One electron on the bare nuclei of C₄H₆O (SMILES CC#COC)

The 11 nuclei of C₄H₆O are fixed by this idealized Z-matrix, in bohr and degrees:
C1
C2 C1 2.75
C3 C2 2.25 C1 180
O4 C3 2.5 C2 180
C5 O4 2.7 C3 111
H6 C1 2.05 C2 111 C5 0
H7 C1 2.05 C2 111 H6 120
H8 C1 2.05 C2 111 H6 −120
H9 C5 2.05 O4 111 C3 60
H10 C5 2.05 O4 108 C3 180
H11 C5 2.05 O4 111 C3 −60
One nonrelativistic electron in ℝ³ has H = −½Δ − Σ Zᵢ/rᵢ in atomic units. We enclose the deepest levels of this ion, C₄H₆O³⁷⁺.

Bounds are rounded outwards (lower ones down, upper ones up). Percentages come from the printed numbers.

Near a nucleus Z, the other 10 attract by Φ + U₁ + U₂ + …, where the multipole Uₗ has the angular mean square (Mₗrˡ)²/(2l+1), so M₁ is the field. Its 1s level should be near e = −Z²/2 − Φ. Distances are shown rounded, but all sums use them unrounded.
C1: Φ = 6/2.75 + 6/5 + 8/7.5 + 6/8.83 + 3×1/2.05 + 2×1/8.76 + 1/10.8 ≈ 6.912, so e ≈ −24.912. The fields, 0.79 from C2, 0.24 from C3, 0.24 from H6, 0.24 from H7 and 6 more, combine to M₁ = 1.03; M₂ = 0.259 and M₃ = 0.219.
C2: Φ = 6/2.75 + 6/2.25 + 8/4.75 + 6/6.25 + 3×1/3.98 + 2×1/6.42 + 1/8.13 ≈ 8.682, so e ≈ −26.682. The fields, 1.2 from C3, 0.79 from C1, 0.35 from O4, 0.15 from C5 and 6 more, combine to M₁ = 0.779; M₂ = 0.945 and M₃ = 0.143.
C3: Φ = 6/5 + 6/2.25 + 8/2.5 + 6/4.29 + 3×1/6.05 + 2×1/4.84 + 1/6.02 ≈ 9.542, so e ≈ −27.542. The fields, 1.3 from O4, 1.2 from C2, 0.33 from C5, 0.24 from C1 and 6 more, combine to M₁ = 0.290; M₂ = 1.14 and M₃ = 0.044.
O4: Φ = 6/7.5 + 6/4.75 + 6/2.5 + 6/2.7 + 3×1/8.45 + 2×1/3.93 + 1/3.86 ≈ 7.808, so e ≈ −39.808. The fields, 0.96 from C3, 0.82 from C5, 0.27 from C2, 0.11 from C1 and 6 more, combine to M₁ = 1.37; M₂ = 0.479 and M₃ = 0.241.
C5: Φ = 6/8.83 + 6/6.25 + 6/4.29 + 8/2.7 + 1/9.22 + 2×1/9.98 + 3×1/2.05 ≈ 7.774, so e ≈ −25.774. The fields, 1.1 from O4, 0.33 from C3, 0.24 from H9, 0.24 from H10 and 6 more, combine to M₁ = 1.35; M₂ = 0.355 and M₃ = 0.249.

Cutting space into disjoint balls and their exterior, with Neumann conditions, lowers every level. For a nucleus alone in a ball of radius d, the slopes of hydrogen's regular s and p solutions at Zd give floors, in units of Z²: O (d = 0.7) has its first two levels above −0.503×64 and −0.181×64; C (d = 0.9) has its first two levels above −0.504×36 and −0.183×36; H (d = 0.6) has no level under −2.557. In O4's ball the others attract by at most Σ Z/(distance − 0.7) ≈ 6/6.8 + 6/4.05 + 6/1.8 + 6/2 + 3×1/7.75 + 2×1/3.23 + 1/3.16, which rounds up to 10.1. The exterior's potential is harmonic, so it is lowest on some ball's surface. For each ball, here are that attraction, the floors under its first two levels, and the floor under the potential on its surface.
ball | others | first | second | surface
C1 | 9.7 | −27.9 | −16.3 | −16.4
C2 | 12.4 | −30.6 | −19.0 | −19.1
C3 | 14.0 | −32.2 | −20.6 | −20.7
O4 | 10.1 | −42.3 | −21.7 | −21.6
C5 | 11.1 | −29.3 | −17.7 | −17.8
H9 (the worst H) | 10.8 | −13.4 | – | −12.5
So at most 5 levels lie under ρ = −21.7, set by O4's second level, and the ground energy is at least −42.3, against −722 for the united atom.

With that count, Temple's lower bound lies about σ²/(−21.7 − e) under the energy of a trial function with variance σ². A plain 1s has σ² ≈ M₁²/Z² + 9M₂²/2Z⁴ + 45M₃²/Z⁶. The factor 1 + Σ Uₗ(1/(lZ²) + r/((l+1)Z)), over l ≤ L, cancels those multipoles and gains about 9M₁²/4Z⁴ + 15M₂²/2Z⁶ + 525M₃²/8Z⁸.
C1: σ² ≈ 1.03²/36 + 0.259²/288 + 0.219²/1037 ≈ 0.030, and with every remainder bounded it is at most 0.030, costing 0.030/3.21 = 0.0093. Polarizing gains 0.0018 + 1.1×10⁻⁵ + 1.9×10⁻⁶, and leaves σ² ≤ 0.00047, 0.00011, 4.7×10⁻⁵ for L = 1, 2, 3.
C2: σ² ≈ 0.779²/36 + 0.945²/288 + 0.143²/1037 ≈ 0.020, and with every remainder bounded it is at most 0.021, costing 0.021/4.98 = 0.0042. Polarizing gains 0.0011 + 0.00014 + 8.0×10⁻⁷, and leaves σ² ≤ 0.0035, 0.00011, 6.2×10⁻⁵ for L = 1, 2, 3.
C3: σ² ≈ 0.290²/36 + 1.14²/288 + 0.044²/1037 ≈ 0.0069, and with every remainder bounded it is at most 0.0071, costing 0.0071/5.84 = 0.0012. Polarizing gains 0.00015 + 0.00021 + 7.6×10⁻⁸, and leaves σ² ≤ 0.0048, 5.2×10⁻⁵, 5.0×10⁻⁵ for L = 1, 2, 3.
O4: σ² ≈ 1.37²/64 + 0.479²/910 + 0.241²/5825 ≈ 0.030, and with every remainder bounded it is at most 0.030, costing 0.030/18.1 = 0.0017. Polarizing gains 0.0010 + 6.6×10⁻⁶ + 2.3×10⁻⁷, and leaves σ² ≤ 0.00029, 2.1×10⁻⁵, 8.7×10⁻⁶ for L = 1, 2, 3.
C5: σ² ≈ 1.35²/36 + 0.355²/288 + 0.249²/1037 ≈ 0.051, and with every remainder bounded it is at most 0.052, costing 0.052/4.07 = 0.013. Polarizing gains 0.0032 + 2.0×10⁻⁵ + 2.4×10⁻⁶, and leaves σ² ≤ 0.00090, 0.00021, 0.00012 for L = 1, 2, 3.

Lehmann's method treats the 5 functions together: if (H−λ)(H−ρ) is negative on the span of m of them, m levels lie between λ and ρ. Terms between sites are bounded by Cauchy–Schwarz. This and Ritz's upper bounds take 0.6 s of interval arithmetic. The table has each level's enclosure without polarization, its widths before rounding as L grows, and the best enclosure.
level | near | L=0 | widths at L=1, 2, 3 | best | width/Φ
1 | O4 | [−39.8095, −39.8078] | 2×10⁻⁵, 1×10⁻⁶, 4×10⁻⁷ | [−39.8088934, −39.8088929] | 6×10⁻⁶%
2 | C3 | [−27.5434, −27.5420] | 0.0008, 2×10⁻⁵, 2×10⁻⁵ | [−27.54247, −27.54244] | 0.0003%
3 | C2 | [−26.6861, −26.6819] | 0.0007, 3×10⁻⁵, 2×10⁻⁵ | [−26.68321, −26.68318] | 0.0003%
4 | C5 | [−25.787, −25.774] | 0.0002, 5×10⁻⁵, 3×10⁻⁵ | [−25.77749, −25.77745] | 0.0005%
5 | C1 | [−24.9214, −24.9119] | 0.0001, 3×10⁻⁵, 1×10⁻⁵ | [−24.91385, −24.91383] | 0.0003%

The C levels spread over at least 2.62, from C3 up to C1. To more digits C5's e is in [−25.7742375, −25.7742374], so level 4 lies between 0.00321 and 0.00326 below it. The balls' −42.3 was 6.3% too low.